Confining the equilibrium size of ¹A₁g in two electrons on seven charges 1/3 (centred hexagon)

Two electrons move in the continuum around fixed point charges: X(2), X(3), X(4), X(5), X(6) and X(7) go round a regular hexagon, at a distance R from X(1) at its centre. In atomic units Ĥ = h₁ + h₂ + 1/r₁₂ + C/R, with h = −∇²/2 − (1/3)/r_X(1) − (1/3)/r_X(2) − (1/3)/r_X(3) − (1/3)/r_X(4) − (1/3)/r_X(5) − (1/3)/r_X(6) − (1/3)/r_X(7). Here C/R is the centres' exact repulsion, so C is 12·(1/9)/1 + 6·(1/9)/1.732 + 3·(1/9)/2 ≈ 1.885. The point group is D6h, with X(1) at (0, 0, 0)R and X(2) at (1.00, 0, 0)R and the others placed by symmetry. E(R) is the lowest level in ¹A₁g (totally symmetric). Where is its minimum, with the shape held fixed?

Bounds are rounded outwards (lower ones down, upper ones up), C is rounded down in the bound for small R, and each chord's constant term comes from its rounded slope. Gaps and percentages come from the printed numbers, and the gaps are rounded up.

At each size, h is replaced by certified lower bounds on its levels, and 1/r₁₂ by the smaller (Q r₁₂ Q)⁻¹ on a set Q of orbital pairs. That is Bazley's lower bound on E, and it also gives a ρ below the next level. A normalized ψ of K correlated Gaussians gives the upper bound λ, with residual r = (Ĥ − λ)ψ. For a shift c that makes Ĥ + c positive, (Ĥ − E)(Ĥ − ρ)/(Ĥ + c) ≥ 0. This weighted form of Temple's inequality puts E within the gap μ(ρ + c)/(ρ − λ) of λ, for a certified μ ≥ ⟨r|(Ĥ + c)⁻¹|r⟩, rounded up far enough to cover the rounding of λ. An uncertified scan with a small basis locates the well and guides the choice of sizes. At R = 2.09, where ρ = −0.181 and c = 1.449:

K | λ | weighted gap
8 | −0.42570 | 0.00169·1.268/0.24470 ≤ 0.00876
16 | −0.42626 | 0.000279·1.268/0.24526 ≤ 0.00145
32 | −0.426352 | 3.81×10⁻⁵·1.268/0.245352 ≤ 0.000197
64 | −0.4263647 | 3.48×10⁻⁶·1.268/0.2453647 ≤ 0.0000180
128 | −0.42636589 | 2.80×10⁻⁷·1.268/0.24536589 ≤ 0.00000145

The well's lowest upper bound is U = −0.42636589, at R = 2.09. Other sizes, each with its own c, can do with fewer Gaussians where they lie well above that:

R | Bazley | ρ | K | λ | weighted gap | best lower bound L | seconds
0.6 | 0.4428 | 1.164 | 8 | 0.4696 | 0.00232·3.523/0.6944 ≤ 0.0118 | 0.4578 | 8.8
1.45 | −0.3971 | −0.001 | 16 | −0.38408 | 0.000295·1.71/0.38308 ≤ 0.00132 | −0.38540 | 11
1.95 | −0.4336 | −0.133 | 64 | −0.4251722 | 3.27×10⁻⁶·1.371/0.2921722 ≤ 0.0000154 | −0.4251876 | 43
2.06 | −0.4336 | −0.150 | 128 | −0.42632429 | 3.56×10⁻⁷·1.305/0.27632429 ≤ 0.00000169 | −0.42632598 | 170
2.08 | −0.4336 | −0.180 | 128 | −0.42636364 | 3.59×10⁻⁷·1.264/0.24636364 ≤ 0.00000185 | −0.42636549 | 160
2.09 | −0.4335 | −0.181 | 128 | −0.42636589 | 2.80×10⁻⁷·1.268/0.24536589 ≤ 0.00000145 | −0.42636734 | 170
2.094 | −0.4335 | −0.181 | 128 | −0.42636356 | 4.61×10⁻⁷·1.269/0.24536356 ≤ 0.00000239 | −0.42636595 | 150
2.097 | −0.4336 | −0.182 | 128 | −0.42636069 | 3.80×10⁻⁷·1.27/0.24436069 ≤ 0.00000198 | −0.42636267 | 160
2.135 | −0.4332 | −0.187 | 128 | −0.42624032 | 3.96×10⁻⁷·1.241/0.23924032 ≤ 0.00000206 | −0.42624238 | 190
2.35 | −0.4290 | −0.207 | 32 | −0.423145 | 3.95×10⁻⁵·1.161/0.216145 ≤ 0.000213 | −0.423358 | 22
3.8 | −0.3701 | −0.234 | 8 | −0.36714 | 0.00149·0.67/0.13314 ≤ 0.00750 | −0.3701 | 15
8 | −0.2480 | −0.227 | 8 | −0.2466 | 0.00146·0.458/0.0196 ≤ 0.0342 | −0.2480 | 12
17 | −0.1658 | −0.167 | 8 | −0.1593 | no bound | −0.1658 | 20

Scaling lengths by R turns R²Ĥ into a kinetic energy plus R times a fixed potential, so R²E is concave and lies above its chords. Between sizes a and b, R²(E − U) is therefore at least its own chord less |U|(R − a)(b − R). Give each size with L > U the reach w = R√((L − U)/|U|), rounded down. By Cauchy–Schwarz, E stays above U between two sizes whose reaches add up to more than the step between them:

R | L − U | w | w + next w, against the step
0.6 | 0.88416589 | 0.864 | 1.313 > 0.85
1.45 | 0.04096589 | 0.449 | 0.551 > 0.5
1.95 | 0.00117829 | 0.102 | 0.1219 > 0.11
2.06 | 0.00003991 | 0.0199 | 0.02191 > 0.02
2.08 | 0.00000040 | 0.00201 | —
2.09 | −0.00000145 | no reach | —
2.094 | −0.00000006 | no reach | —
2.097 | 0.00000322 | 0.00576 | 0.04206 > 0.038
2.135 | 0.00012351 | 0.0363 | 0.2333 > 0.215
2.35 | 0.00300789 | 0.197 | 1.577 > 1.45
3.8 | 0.05626589 | 1.38 | 6.55 > 4.2
8 | 0.17836589 | 5.17 | 18.37 > 9
17 | 0.26056589 | 13.2 | —

For small R, uniting the centres and dropping the electrons' repulsion (1s², charge 7/3) gives E ≥ −49/9 + 1.8849/R, which is at least 0.83 up to R = 0.3. Its reach there is 0.514, and 1.378 > 0.3 joins it to R = 0.6. For large R, the lowest level of h is above −0.1736 at R = 17 and never falls on stretching (Lieb and Simon), so from there on E ≥ −0.3472 > U. Over all R, then, E is lowest between R = 2.08 and 2.097 (±0.41%). The chords there, rounded down to R²E ≥ 1.85517692 − 1.77875220R, 1.86279503 − 1.78239723R and 1.86215560 − 1.78209187R, keep E above −0.4263690, −0.4263674 and −0.4263660, so that minimum is in [−0.4263690, −0.42636589]. The minimum is between 0.31525477 and 0.3152579 below separated centres with one 1s electron on a charge 1/3 and one 1s electron on another charge 1/3 (−1/18 − 1/18 = −1/9), a depth known to ±0.00050%. Other ways of breaking up, or of changing shape, may lie lower. Bazley's bounds alone first exceed U at R = 1.45 and 3.8, going outwards.